Quantum free energy of a tilted double well at T = 2

With ħ and Boltzmann's constant 1, H = p²/2 + V on the whole line, and V = (1/2)x⁴ − 2x² + 2x. Bound F = −T ln Z, where Z = tr e^(−H/T).

Bounds are rounded outwards (lower ones down, upper ones up), and the gaps between them come from the printed numbers, unless stated otherwise.

Take a Gaussian state centred at −11/8 with variances 1/4 in x and 5/2 in p. By Wick, ⟨x⁴⟩ ≈ 6.5979 and ⟨x²⟩ ≈ 2.14063, so ⟨H⟩ ≈ 1.2500 + 3.2990 − 4.2813 − 2.7500 ≈ −2.4823. The variances' product is (n + ½)² = 5/8, and that Bose occupation n gives the entropy S = (n + 1)ln(n + 1) − n ln n ≈ 0.6883. Any state has ⟨H⟩ − TS ≥ F (Gibbs–Bogoliubov), so F ≤ −3.8589.

Oscillator states |n⟩ of frequency 3 about −7/5 have ⟨H⟩ ≈ 0.083333n² + 2.8767n − 3.3609, whose lowest values are −3.361, −0.401, 2.726, 6.019, 9.479. By Peierls's inequality their Boltzmann factors sum to at most Z, so all those with n ≤ 39 together give F ≤ −3.8646.

From below, V = (3/4)x² + 2x − 121/32 + P with P = (1/2)(x² − 11/4)² ≥ 0. Dropping P lowers every level, and leaves a harmonic well with floor −491/96 at −4/3 and ω² = 3/2. The floor plus T ln(2 sinh(ω/2T)), about −5.1146 − 0.9497, gives F ≥ −6.0643.

Golden–Thompson, tr e^(A+B) ≤ tr e^A e^B, puts F above its classical value: Z ≤ √(T/2π) ∫e^(−V/T). The first factor is 0.56419, and interval arithmetic puts the integral at most 15.429, so F ≥ −4.3278. Keeping ω²(x + 4/3)²/2 with the kinetic energy, for ω = 5/3, Mehler's kernel gives Z ≤ √(ω/(2π sinh(ω/T))) ∫exp((κ(x + 4/3)² − V)/T) with κ = ω²/2 − Tω tanh(ω/2T) ≈ 0.07516. The first factor is 0.53315, and with κ unrounded the integral is at most 15.862, so F ≥ −4.2700.

Jensen's inequality for paths about their centroid (Feynman–Hibbs) smears V with variance 1/(12T) = 1/24 into (1/2)x⁴ − (15/8)x² + 2x − 31/384. The same formula then bounds Z from below, with an integral of at least 14.0494, so F ≤ −4.1404. Binding paths to their centroid with frequency ω = 3 (Feynman–Kleinert) cuts the variance to v = (T/ω²)(u coth u − 1) ≈ 0.04018342, where u = ω/2T, and adds T ln(sinh u/u) − ω²v/2 ≈ 0.003279. The potential is then about 0.5x⁴ − 1.879x² + 2x − 0.07467. Unrounded, it gives an integral of at least 14.072, so F ≤ −4.1436.

Another split, picked for its gap in a larger basis, is V = 4x² + 2x − 18 + P with P = (1/2)(x² − 6)². Now keep P, and let Π project on the harmonic well's lowest states. The levels of ΠHΠ bound F from above. Replacing P by the smaller PΠ(ΠPΠ)⁻¹ΠP (Bazley–Fox) bounds it from below, and changes only finitely many harmonic levels, so the rest sum exactly. Gaps are relative to the estimated mean energy above V's minimum, Δ ≈ 2.88.
states | F ≥ | F ≤ | gap/Δ | time
2 | −11.856 | −1.454 | 361% | <0.01 s
4 | −6.989 | −3.101 | 135% | <0.01 s
6 | −4.537 | −3.894 | 22% | <0.01 s
8 | −4.172 | −4.115 | 2.0% | <0.01 s
12 | −4.1465 | −4.1452 | 0.045% | <0.01 s
16 | −4.146162 | −4.146127 | 0.0012% | <0.01 s
24 | −4.1461548 | −4.1461547 | 3.5×10⁻⁶% | <0.01 s
With 12 states the first levels lie in [−3.4143, −3.4141], [−0.5782, −0.5773], [1.092, 1.094], [2.310, 2.315], [4.04, 4.06]. With the first split, 12 states would leave an unrounded gap of 0.63% of Δ. That split's harmonic bound beats the first row's lower bound.

These are the bounds on F over a range of temperatures, with each simple method's parameters chosen anew.
T | harmonic: F ≥ | classical: F ≥ | Mehler: F ≥ | 24 states | Gaussian: F ≤ | Peierls: F ≤ | Hibbs: F ≤ | Kleinert: F ≤
8 | −19.018 | −15.152 | −15.133 | [−15.108, −15.100] | −13.928 | −14.307 | −15.104 | −15.104
4 | −9.639 | −7.046 | −7.018 | [−6.961, −6.960] | −6.063 | −6.160 | −6.959 | −6.960
2 | −6.065 | −4.328 | −4.270 | [−4.147, −4.146] | −3.858 | −3.864 | −4.140 | −4.143
1 | −4.851 | −3.872 | −3.716 | [−3.486, −3.485] | −3.431 | −3.430 | −3.448 | −3.476
1/2 | −4.531 | −4.095 | −3.828 | [−3.417, −3.416] | −3.390 | −3.390 | −3.229 | −3.399